Lehmann's bounds on four ³B₁ levels of He₄⁶⁺ (butterfly, R = 1.25 bohr)

Two electrons move in the continuum around fixed nuclei: two equilateral triangles of side R share the edge He(1)–He(2) and have their tips at He(3) and He(4), with a dihedral angle of 120°, where R = 1.25. In atomic units Ĥ = h₁ + h₂ + 1/r₁₂, with h = −∇²/2 − 2/r_He(1) − 2/r_He(2) − 2/r_He(3) − 2/r_He(4). Energies omit the nuclear repulsion, 5·4/1.25 + 4/1.875 ≈ 18.133. The point group is C2v, with He(1) at (0.63, 0, −0.27), He(2) at (−0.63, 0, −0.27), He(3) at (0, 0.94, 0.27) and He(4) at (0, −0.94, 0.27). In the sector ³B₁ (transforming like x), the levels are E₀ ≤ E₁ ≤ …, with each multiplet counted once. Enclose the lowest few together.

Energy bounds are rounded outwards (lower ones and ρ down, upper ones up), and certified gaps are rounded up. Heights above E₀ and their percentages come from the printed bounds.

The states of h below −1.48 are counted by the eigenvalues above 1 of its Birman–Schwinger kernel. Expanding that in 2024 Sturmians, with a bound on the rest, shows that eigenvalue number 30 is at most 0.972, so there are only 29: 12×a₁ + 7×b₂ + 7×b₁ + 3×a₂. Gaussian orbitals |i⟩ approximate those, and 5×a₁ + 3×b₂ + 3×b₁ + a₂ more allow for correlation. Bounds on their residuals prove h ≥ Σ eᵢ|i⟩⟨i| − 1.48(1 − P), where P projects on all 41. These are the main ones used below, with their radius about the centre of charge, their mean inverse distance from each kind of centre (which shows where they sit) and their e:

orbital | √⟨r²⟩ | ⟨1/r_He(1)⟩ | ⟨1/r_He(3)⟩ | e
1a₁ | 0.839 | 1.40 | 1.03 | −7.646
1b₁ | 1.01 | 1.58 | 0.78 | −5.793
2a₁ | 1.16 | 1.05 | 1.16 | −5.179
3a₁ | 1.4 | 0.82 | 0.88 | −3.993
2b₁ | 1.7 | 0.76 | 0.64 | −3.134
3b₁ | 2.2 | 0.67 | 0.49 | −2.747
4b₁ | 2.3 | 0.52 | 0.53 | −2.090
5b₁ | 2.6 | 0.47 | 0.43 | −1.886

Without repulsion a configuration has its bare energy, the sum of its e. A state with an electron outside P is only known to lie above −7.646 − 1.48 = −9.126, a ceiling on every bound from these orbitals. Bazley's projection restores part of the repulsion: by Cauchy–Schwarz, 1/r₁₂ is at least the operator that is (Q r₁₂ Q)⁻¹ on a set Q of configurations and 0 elsewhere, so that replacement lowers every level.

Alone in Q, a configuration is lifted by 1/⟨r₁₂⟩, which is less than its true ⟨1/r₁₂⟩, while the others stay at their bare energies. The lowest few are:

sector | configuration | bare | ⟨r₁₂⟩ | bare + 1/⟨r₁₂⟩ | ⟨1/r₁₂⟩
³B₁ | 1a₁ 1b₁ | −7.646 − 5.793 = −13.439 | 1.408 | −12.73 | 0.802
³B₁ | 1b₁ 2a₁ | −5.793 − 5.179 = −10.972 | 1.503 | −10.31 | 0.754
³B₁ | 1a₁ 2b₁ | −7.646 − 3.134 = −10.780 | 1.785 | −10.22 | 0.656
³B₁ | 1a₁ 3b₁ | −7.646 − 2.747 = −10.393 | 2.145 | −9.93 | 0.553
³B₁ | 1b₁ 3a₁ | −5.793 − 3.993 = −9.786 | 1.618 | −9.17 | 0.712
³B₁ | 1a₁ 4b₁ | −7.646 − 2.090 = −9.736 | 2.313 | −9.30 | 0.507
³B₁ | 1a₁ 5b₁ | −7.646 − 1.886 = −9.532 | 2.570 | −9.14 | 0.451

That projection supplies a ρ ≤ Eₙ. Take the lowest n Ritz functions ψ of K correlated Gaussians, with upper bounds λ and residuals r = (Ĥ − λ)ψ. If their matrix of (Ĥ − x)(Ĥ − ρ) has k negative eigenvalues, then at least k levels lie between x and ρ, so Eₙ₋ₖ > x. That is Lehmann's bound. Even with half its kinetic energy, h is certified to stay above −9.7. So with T the electrons' kinetic energy and any s > 0, Ĥ + c ≥ (T + s)/2 for c = 19.4 + s/2. Dividing the product by Ĥ + c gives a weighted bound, in which (ρ + c)μ takes the place of ‖r‖² when x is near λ, for a certified μ ≥ 2⟨r|(T + s)⁻¹|r⟩. For comparison, "one by one" estimates the gap from applying that to single functions from the top down, each taking as its ρ the better of the result for the level above and Bazley's bound on it.

³B₁ has 17·10 (a₁⊗b₁) + 10·4 (b₂⊗a₂) = 210 configurations. With Q made from the lowest orbitals:

orbitals | size of Q | E₀ ≥ | E₁ ≥ | E₂ ≥ | E₃ ≥ | E₄ ≥
3 | 1 | −12.730 | −10.972 | −10.780 | −10.393 | −9.786
4 | 2 | −12.729 | −10.780 | −10.393 | −10.307 | −9.786
6 | 4 | −12.710 | −10.780 | −10.393 | −10.307 | −9.736
9 | 10 | −12.704 | −10.393 | −10.303 | −10.210 | −9.736
13 | 21 | −12.696 | −10.286 | −10.208 | −9.912 | −9.736
29 | 105 | −12.687 | −10.277 | −10.187 | −9.893 | −9.301
35 | 152 | −12.675 | −10.270 | −10.183 | −9.889 | −9.284
41 | 210 | −12.663 | −10.252 | −10.167 | −9.872 | −9.283

Take n = 4, ρ = −9.283, s = 5 and c = 21.9. In brackets is each Ritz value's gap to its weighted lower bound, with both rounded outwards:

K | λ₀ | λ₁ | λ₂ | λ₃ | seconds
8 | −12.523 (6.398) | −10.066 (5.050) | −9.771 (3.541) | −9.425 (3.614) | 0.4
16 | −12.598 (0.330) | −10.146 (2.670) | −10.029 (2.329) | −9.751 (2.032) | 1
32 | −12.628 (0.103) | −10.198 (0.756) | −10.112 (0.783) | −9.832 (0.834) | 2.6
64 | −12.639 (0.024) | −10.223 (0.140) | −10.137 (0.201) | −9.850 (0.266) | 8.3
128 | −12.6413 (0.0049) | −10.228 (0.034) | −10.143 (0.045) | −9.855 (0.062) | 28
256 | −12.64181 (0.00100) | −10.2290 (0.0063) | −10.1442 (0.0084) | −9.857 (0.012) | 110

At K = 256, the certified gaps compare with the estimates from the matrix's diagonal alone:

level | ‖r‖²/(ρ − λ) | unweighted gap | μ(ρ + c)/(ρ − λ) | weighted gap | one by one
E₀ | 0.684/3.35881 ≈ 0.20 | 0.21 | 0.000262·12.617/3.35881 ≈ 0.00098 | 0.00100 | 0.0013
E₁ | 0.835/0.9460 ≈ 0.88 | 0.93 | 0.000466·12.617/0.9460 ≈ 0.0062 | 0.0063 | 0.088
E₂ | 0.691/0.8612 ≈ 0.80 | 0.88 | 0.000562·12.617/0.8612 ≈ 0.0082 | 0.0084 | 0.025
E₃ | 0.687/0.574 ≈ 1.2 | 1.1 | 0.000533·12.617/0.574 ≈ 0.012 | 0.012 | 0.012

level | leading configurations (uncertified) | best enclosure | height above E₀
E₀ | 1a₁ 1b₁ over 99% | [−12.64281, −12.64181] | —
E₁ | 1b₁ 2a₁ 94%, 1a₁ 2b₁ 5% | [−10.2353, −10.2290] | [2.40651, 2.41381] (±0.15%)
E₂ | 1a₁ 2b₁ 92%, 1b₁ 2a₁ 5% | [−10.1526, −10.1442] | [2.48921, 2.49861] (±0.19%)
E₃ | 1a₁ 3b₁ 97% | [−9.869, −9.857] | [2.77281, 2.78581] (±0.23%)